Is there a gap in a qutrit chain with the moves 01 ↔ 22 and 20 ↔ 21?

Each site of an infinite chain has the states |0⟩, |1⟩, |2⟩, and H = Σhᵢ, where hᵢ acts on 2 consecutive sites as P₁ + P₂, with orthogonal projectors on
P₁: |01⟩ − 3|22⟩
P₂: |20⟩ − 2|21⟩
Bound Δ, the infimum of the positive spectrum over all finite defects and domain walls between zero-energy states.

All bounds are rounded outwards (lower ones down, upper ones up). The percentage width comes from the printed bounds.

Up to period 3, the repeating patterns on which no term acts are 0 and 1.

Upper bounds. H maps a finite defect in such patterns only to other shapes and positions of it, and any positive level among these is at least Δ. A search of hundreds of defects for low levels gave these examples:
- …000 2 000… and …000 21 000… form a closed class, which stays in place. On it 5H = [[1,−2], [−2,4]]. Here there is 1 zero mode, and the next level is 1.
- …000 1 000…, …000 22 000…, …000 221 000… and …000 11 000… form a closed class, which stays in place. On it 10H = [[1,−3,0,0], [−3,11,−4,0], [0,−4,17,−3], [0,0,−3,1]]. Here there is 1 zero mode, and the next level is (10 − 3√10)/10 ≤ 0.05132.
- …000 101 000… belongs to a closed class of 16 shapes, which stays in place. Here there is 1 zero mode, and the next level is at most 0.02935.
- …000 111… reaches more than 1000 shapes. Keeping 3, 10, 40, 200, 1000 of them, always adding the narrowest neighbour (widths up to 3, 4, 6, 9, 11), and minimizing ⟨H²⟩/⟨H⟩, which ignores zero modes, gives Δ ≤ 0.0578, 0.0404, 0.0271, 0.0211, 0.0192.

On 3 sites, h₁+h₂ splits the strings on which it acts into connected classes:
001 022 (and 5 more with this spectrum): [[1,−3], [−3,9]]/10, eigenvalues 0, 1
010 011 220 221: [[1,0,−3,0], [0,1,0,−3], [−3,0,11,−4], [0,−3,−4,17]]/10, characteristic polynomial x(x − 1)(10x² − 20x + 1), eigenvalues 0, (10 − 3√10)/10, 1, (10 + 3√10)/10
012 201 211 222: [[1,0,0,−3], [0,3,−4,−3], [0,−4,8,0], [−3,−3,0,18]]/10, characteristic polynomial x(x − 1)(100x² − 200x + 17), eigenvalues 0, (10 − √83)/10, 1, (10 + √83)/10

Lower bounds. Let εₘ be the least nonzero level of m consecutive terms with open ends. Terms more than 1 apart commute, so their products are ≥ 0, and ‖h‖ ≤ 1. Squaring the block and adding its translates, as Knabe did, then gives Δ ≥ (mεₘ − 1)/(m − 1), which no length below makes positive. More flexibly, a semidefinite program makes Σᵢⱼhᵢhⱼ/(m − |i − j|) − γΣhᵢ/m + Y⊗1 − 1⊗Y ≥ 0 on the block, where Y acts on the excited states of m − 1 terms, within each class of strings that they connect. Over all translates Y cancels and only distant products are missing, so H² ≥ γH and Δ ≥ γ.
m | largest matrix | εₘ ≥ | in the class of | unknowns in Y | γ | seconds
2 | 4 | 0.0513 | 010 | 2 | fails (≈ −0.82) | 0.01
3 | 8 | 0.0469 | 0101 | 18 | fails (≈ −0.11) | 0.02
4 | 16 | 0.0293 | 01010 | 116 | 0.00204 | 0.2
5 | 32 | 0.0283 | 010101 | 660 | 0.00600 | 0.6
6 | 64 | 0.0223 | 0101012 | 3542 | 0.00828 | 11
7 | 128 | 0.0215 | 01010101 | – | not run | 0.3
8 | 256 | 0.0182 | 010101012 | – | not run | 0.9

What mattered at m = 5. Each version of that inequality is limited by a worst block state (uncertified), whose products at distance 0, 1, … add up to about the best γ, in units of its energy. With Y = 0 it has 16, 34, 27, 16, 7% of its energy on successive terms (averaged over degenerate states), whereas Y forces equal shares.
version | % of its energy in the leading parts of h | products by distance | γ
Y = 0 | P₁: 51, P₂: 49 | 1.000, −1.247, 0.048, 0.0003, ≈0 | none
no products beyond distance 1 | P₁: 81, P₂: 19 | 1.000, −1.325 | none
full | P₁: 88, P₂: 12 | 1.0000, −1.1304, 0.1349, 0.0012, 0.0004 | 0.00600

So 0.00828 ≤ Δ ≤ 0.0192, a width of 57% of the upper bound.